Density-matrix bounds for GeH₂⁻ as its Ge–H bonds stretch, (7e, 6o)

The model geometry is C2v, with these bond lengths in Å: each Ge–H 1.63. Angle: H1–Ge–H2 91°. From there Ge–H1 and Ge–H2 are set to r = 1.4, 1.63, 2, 2.4, 2.8, 3.3 and 4.1 Å, the pieces moving rigidly. At each point H is the Coulomb Hamiltonian of 7 electrons in the 6 natural orbitals of a ²B₁ CASSCF/def2-TZVP solution, with 14 inner orbitals (7 a₁, 1 a₂, 3 b₁, 3 b₂) kept full. This finite model is defined by its integrals in double precision, and its lower bounds say nothing about the continuum.

Orbitals at 1.63 Å (C2v labels; main atomic weights):
1 (a₁): on Ge; Ge 4s 83%, Ge 4p 9%
2 (a₁): σ(Ge–H); Ge 4p 51%, H 1s 48%
3 (b₂): σ(Ge–H); H 1s 61%, Ge 4p 38%
4 (b₁): Ge 4pπ
5 (b₂): σ*(Ge–H); Ge 4p 60%, H 1s 38%
6 (a₁): σ*(Ge–H); H 1s 41%, Ge 4p 37%

E(r) is H's lowest doublet eigenvalue, in millihartree (mEh) from −2076.485 hartree. The correlation energy will mean its depth below Φ, the high-spin determinant of these orbitals with most weight in that state. How do the lower bounds hold up along this path, and what do they prove about its shape?

Energy bounds are rounded outwards (lower ones down, upper ones up). The gaps and percentages that follow come from the printed numbers.

⟨H⟩ is linear in the one- and two-electron density matrices (the moments), so its minimum under conditions that every state obeys is a lower bound, here certified in interval arithmetic. The minimizing moments are called the optimum. With annihilators a, occupations n = a†a and their total N, ⟨B†B⟩ ≥ 0 for any linear combination B of monomials aa (D), a†a† (Q) or a†a (G). For aaa (T1) or a†aa (T2), the three-electron terms cancel in ⟨B†B + BB†⟩ ≥ 0. With S_z = S = 1/2, the sum rules are ⟨X(N↑ − 4)⟩ = ⟨X(N↓ − 3)⟩ = ⟨XS₊⟩ = 0 for X = 1 or a†a.

Full CI gives the trial state Ψ (²B₁), which is numerically exact, so the gaps below are the lower bounds' own slack.
r | natural occupations | weight of Φ | correlation energy | E ≤
1.4 Å | 2.00 1.98 1.98 1.00 0.02 0.02 | 0.98 | 28.0 | 3.045
1.63 Å | 2.00 1.97 1.97 1.00 0.03 0.03 | 0.97 | 33.4 | −33.438
2 Å | 2.00 1.94 1.94 1.00 0.06 0.06 | 0.94 | 46.3 | −9.309
2.4 Å | 2.00 1.89 1.89 1.00 0.11 0.11 | 0.89 | 63.6 | 37.417
2.8 Å | 2.00 1.82 1.81 1.00 0.19 0.19 | 0.81 | 85.2 | 77.743
3.3 Å | 2.00 1.67 1.67 1.00 0.33 0.33 | 0.66 | 123 | 113.194
4.1 Å | 2.00 1.35 1.35 1.00 0.65 0.65 | 0.34 | 218 | 138.693
At 4.1 Å, Φ is a poor reference. It may lie well above the Hartree–Fock determinant, which would make the relative gaps there look smaller.

Lower bounds, with each gap as a share of the correlation energy:
r | DQ | DQG | DQG+T1 | DQG+T1+T2
1.4 Å | −19.6 (81%) | 1.146 (6.8%) | 2.577 (1.7%) | 3.041 (0.014%)
1.63 Å | −52.55 (57%) | −35.213 (5.3%) | −33.928 (1.5%) | −33.442 (0.012%)
2 Å | −30.0 (45%) | −11.253 (4.2%) | −9.917 (1.3%) | −9.319 (0.022%)
2.4 Å | 10.2 (43%) | 35.06 (3.7%) | 36.523 (1.4%) | 37.388 (0.046%)
2.8 Å | 40.0 (44%) | 74.66 (3.6%) | 76.413 (1.6%) | 77.664 (0.093%)
3.3 Å | 44.9 (56%) | 108.75 (3.6%) | 111.290 (1.5%) | 112.973 (0.18%)
4.1 Å | 25.1 (52%) | 134.98 (1.7%) | 137.731 (0.44%) | 138.541 (0.070%)
mean seconds | 0.05 | 0.09 | 0.2 | 0.8

Next is the DQG optimum, uncertified. An eigenvalue is the least value of a condition's mean square over B with coefficients of norm 1 (– if above −10⁻⁵).
r | DQG gap | largest difference from Ψ's occupations | T1 eigenvalue | T2 eigenvalue | gap closed by T1
1.4 Å | 1.899 | 0.0027 | −0.0025 | −0.0041 | 75%
1.63 Å | 1.775 | 0.0036 | −0.0025 | −0.0041 | 72%
2 Å | 1.944 | 0.0050 | −0.0044 | −0.0067 | 69%
2.4 Å | 2.357 | 0.0066 | −0.0072 | −0.011 | 62%
2.8 Å | 3.083 | 0.011 | −0.011 | −0.021 | 57%
3.3 Å | 4.444 | 0.011 | −0.027 | −0.041 | 57%
4.1 Å | 3.713 | 0.037 | −0.046 | −0.069 | 74%

At 1.63 Å, Ψ has the leading weights |222100⟩ 0.967, |211111⟩ 0.012, |220120⟩ 0.0054 (digits are occupations of that point's natural orbitals, in order). The DQG optimum violates T2, for example on orbitals 3 [σ(Ge–H)] and 4 [Ge 4pπ]. For B = a†₃↑a₄↓a₄↑ (braces are anticommutators), {B†, B} = (1−n₃↑)n₄↑n₄↓ + n₃↑(1−n₄↑)(1−n₄↓) = n₃↑ − n₃↑n₄↑ − n₃↑n₄↓ + n₄↑n₄↓ has the rounded mean 0.0000 in Ψ, but −0.0013 in that optimum. Alone, this inequality gives E ≥ −35.205, closing 0.5% of the gap.

That optimum also violates T1, for example on orbitals 2 [σ(Ge–H)] and 4 [Ge 4pπ]. For B = a₄↓a₄↑a₂↓, {B†, B} = n₂↓n₄↑n₄↓ + (1−n₂↓)(1−n₄↑)(1−n₄↓) = 1 − n₂↓ − n₄↑ − n₄↓ + n₂↓n₄↑ + n₂↓n₄↓ + n₄↑n₄↓ has the rounded mean 0.0000 in Ψ, but −0.0009 in that optimum. Alone, this inequality gives E ≥ −35.208, closing 0.3% of the gap.

At 3.3 Å, where the DQG gap is largest in mEh, Ψ has the leading weights |222100⟩ 0.655, |211111⟩ 0.113, |220120⟩ 0.049. The DQG optimum violates T1, for example on orbitals 2, 3 [σ(Ge–H)] and 6 [σ*(Ge–H)]. Take B₁ = a₆↑a₃↓a₃↑ and B₂ = a₆↑a₂↓a₂↑.
rounded mean of | Ψ | DQG
{B₁†, B₁} = n₃↑n₃↓n₆↑ + (1−n₃↑)(1−n₃↓)(1−n₆↑) = 1 − n₃↑ − n₃↓ − n₆↑ + n₃↑n₃↓ + n₃↑n₆↑ + n₃↓n₆↑ | 0.133 | 0.146
{B₂†, B₂} = n₂↑n₂↓n₆↑ + (1−n₂↑)(1−n₂↓)(1−n₆↑) | 0.027 | 0.001
{B₁†, B₂} = [n₆↑ + (1−n₆↑)]a†₃↑a†₃↓a₂↓a₂↑ = a†₃↑a†₃↓a₂↓a₂↑ | 0.051 | 0.050
In the last column the cross term's size exceeds the Cauchy–Schwarz limit √(0.146×0.001) = 0.012. For B = B₁ − 2B₂, ⟨B†B + BB†⟩ = 0.146 + 4×0.001 − 4×0.050 = −0.050, against 0.037 in Ψ. Alone, this 2×2 block gives E ≥ 108.85, closing 2.3% of the gap.

That optimum also violates T2, for example on orbitals 3 [σ(Ge–H)] and 4 [Ge 4pπ]. For B = a†₃↓a₄↓a₄↑, {B†, B} = (1−n₃↓)n₄↑n₄↓ + n₃↓(1−n₄↑)(1−n₄↓) = n₃↓ − n₃↓n₄↑ − n₃↓n₄↓ + n₄↑n₄↓ has the rounded mean 0.000 in Ψ, but −0.006 in that optimum. Alone, this inequality gives E ≥ 108.77, closing 0.5% of the gap.

At 4.1 Å, Ψ has the leading weights |222100⟩ 0.340, |211111⟩ 0.152, |220120⟩ 0.096. The DQG optimum violates T1, for example on orbitals 2, 3 [σ(Ge–H)] and 5 [σ*(Ge–H)]. Take B₁ = a₅↑a₂↓a₂↑ and B₂ = a₅↑a₃↓a₃↑.
rounded mean of | Ψ | DQG
{B₁†, B₁} = n₂↑n₂↓n₅↑ + (1−n₂↑)(1−n₂↓)(1−n₅↑) = 1 − n₂↑ − n₂↓ − n₅↑ + n₂↑n₂↓ + n₂↑n₅↑ + n₂↓n₅↑ | 0.278 | 0.253
{B₂†, B₂} = n₃↑n₃↓n₅↑ + (1−n₃↑)(1−n₃↓)(1−n₅↑) | 0.007 | −0.008
{B₁†, B₂} = [n₅↑ + (1−n₅↑)]a†₂↑a†₂↓a₃↓a₃↑ = a†₂↑a†₂↓a₃↓a₃↑ | 0.036 | 0.074
The last column's −0.008 for B₂ is already impossible, and the cross term makes it worse. For B = B₁ − 3B₂, ⟨B†B + BB†⟩ = 0.253 − 9×0.008 − 6×0.074 = −0.263, against 0.125 in Ψ. Alone, this 2×2 block, the better of two tried, gives E ≥ 135.06, closing 2.2% of the gap.

One point's lower bound and another's upper bound enclose E(4.1 Å) − E(1.63 Å), which the trial energies put at 172.131.
conditions | at least | at most | width over that
DQG | 134.98 − (−33.438) = 168.418 | 138.693 − (−35.213) = 173.906 | 3.2%
DQG+T1 | 137.731 − (−33.438) = 171.169 | 138.693 − (−33.928) = 172.621 | 0.84%
DQG+T1+T2 | 138.541 − (−33.438) = 171.979 | 138.693 − (−33.442) = 172.135 | 0.091%
DQ proves that 1.63 Å is the lowest of these points in this orbital space.